The ground-state spin of Cr₈ as a Möbius ladder with 4 rungs

All 8 sites are Cr³⁺ (s = 3/2). H = Σ J Sᵢ·Sⱼ over 12 bonds (model values, cm⁻¹):
J = 20 on 1–5, 2–6, 3–7, 4–8
J = 16 on 1–2, 1–8, 2–3, 3–4, 4–5, 5–6, 6–7, 7–8
Without diagonalizing, which total spin from 0 to 12 has the least energy E(S)? M is the total Sᶻ.

Bounds are rounded outwards (lower ones down, upper ones up) unless marked “about”. Differences and the percentage come from the printed bounds.

Lieb–Mattis fails on the loop 1–2–3–4–5–1, with its 5 antiferromagnetic bonds. A best collinear state turns 2, 4, 5, 7 down and frustrates 1–8, 4–5, for an energy −468 + 2×72 = −324 and |M| = 0.

S(A) sums the spins on the sites A, and a ⊗ b → c gives the sizes of two spins and of their sum. In a coupled state Sᵢ acts as gᵢS(A) (projection theorem), with g = 1 at first. Joining A to B adds the energy K times the product S(A)·S(B), where K = Σ J gᵢgⱼ over the bonds between them:
  Align S(1,4) to 3: g = 1/2.
  Align S(2,7) to 3: g = 1/2.
  Align S(3,6) to 3: g = 1/2.
  Align S(5,8) to 3: g = 1/2.
  S(1,4) with S(5,8), 3 ⊗ 3 → 0: product (0 − 12 − 12)/2 = −12, K = 2×20×(1/2)×(1/2) + 2×16×(1/2)×(1/2) = 18, energy −216.
  S(2,7) with S(3,6), 3 ⊗ 3 → 0: product (0 − 12 − 12)/2 = −12, K = 2×16×(1/2)×(1/2) + 2×20×(1/2)×(1/2) = 18, energy −216.
So min E ≤ −2×216 = −432, with S = 0. A matrix-product state certifies E(0) ≤ −488.51. Any sector with a lower bound above that is out.

Split H − 84M into solvable pieces, whose minima add up to a lower bound. M′ is a piece's own M:
  6 S₁·S₂ − 12M′ is least at 3/2 ⊗ 3/2 → 1: 6×(−2.75) − 12×1 = −28.5; likewise S₁·S₈, S₂·S₃, S₃·S₄, S₄·S₅, S₅·S₆, S₆·S₇ and S₇·S₈
  10 S(1,4)·S(5,8) − 30M′ is least at 3 ⊗ 3 → 2: 10×(−9) − 30×2 = −150; likewise S(1,6)·S(2,5), S(2,7)·S(3,6) and S(3,8)·S(4,7)
Bonds in several pieces get their full J: 10 + 6 = 16 on 1–2; 2×10 = 20 on 1–5 (and bonds equivalent by symmetry). The pieces' fields total 2×30 + 2×12 = 84 on every site. The sum is −8×28.5 − 4×150 = −828, so at M = S, E(S) ≥ −828 + 84S. That reaches −488.51 at S ≈ 4.04, and excludes S ≥ 5.

A moment bound minimizes ⟨H⟩ requiring only ⟨O†O⟩ ≥ 0 for spin polynomials O of a given degree (at degree 3, scalars and vectors on connected sites), and that S² acts as S(S+1) in the moments used. Optimality adds two facts about a sector's lowest state: ⟨[H, Sᵢ·Sⱼ×Sₖ]⟩ = 0, and ⟨[O, [H, O]]⟩ ≥ 0 for O = Σ c Sᵢ·Sⱼ. Certified bounds on E(S) (costs are for S = 0), with a dash where one wasn't run:
S | multiplets | degree 1 (4 moments, <0.1 s) ≥ | degree 2 (42, <0.1 s) ≥ | + optimality (42, <0.1 s) ≥ | + degree 3 (203, 0.2 s) ≥ | trial ≤
0 | 364 | −639.42 | −498.56 | −495.37 | −488.80 | −488.51
1 | 1000 | −627.59 | −486.45 | −482.84 | −476.79 | −471.75
2 | 1400 | −603.93 | −462.25 | – | – | –
3 | 1505 | −568.45 | −425.51 | – | – | –
4 | 1351 | −521.13 | −376.20 | – | – | –
The spins not listed are already excluded.

Degree 1 removes none; degree 2 removes S = 1 to 4. E(0) is enclosed to 0.29 cm⁻¹ (0.059% of 488.51). So the ground state has S = 0, as the collinear state suggests. The lowest level of another spin lies between −476.79 + 488.51 = 11.72 and −471.75 + 488.8 = 17.05 cm⁻¹ higher. In H − hM, no higher spin crosses before h = 11.72 cm⁻¹, about 13 T at g = 2 (0.9337 cm⁻¹ per tesla).

Uncertified, symmetrized ⟨Sᵢ·Sⱼ⟩ at S = 0 in the last relaxation (trial state in brackets), for one bond of each symmetry class: −1.92 (−1.93) on 1–2, −3.03 (−3.03) on 1–5.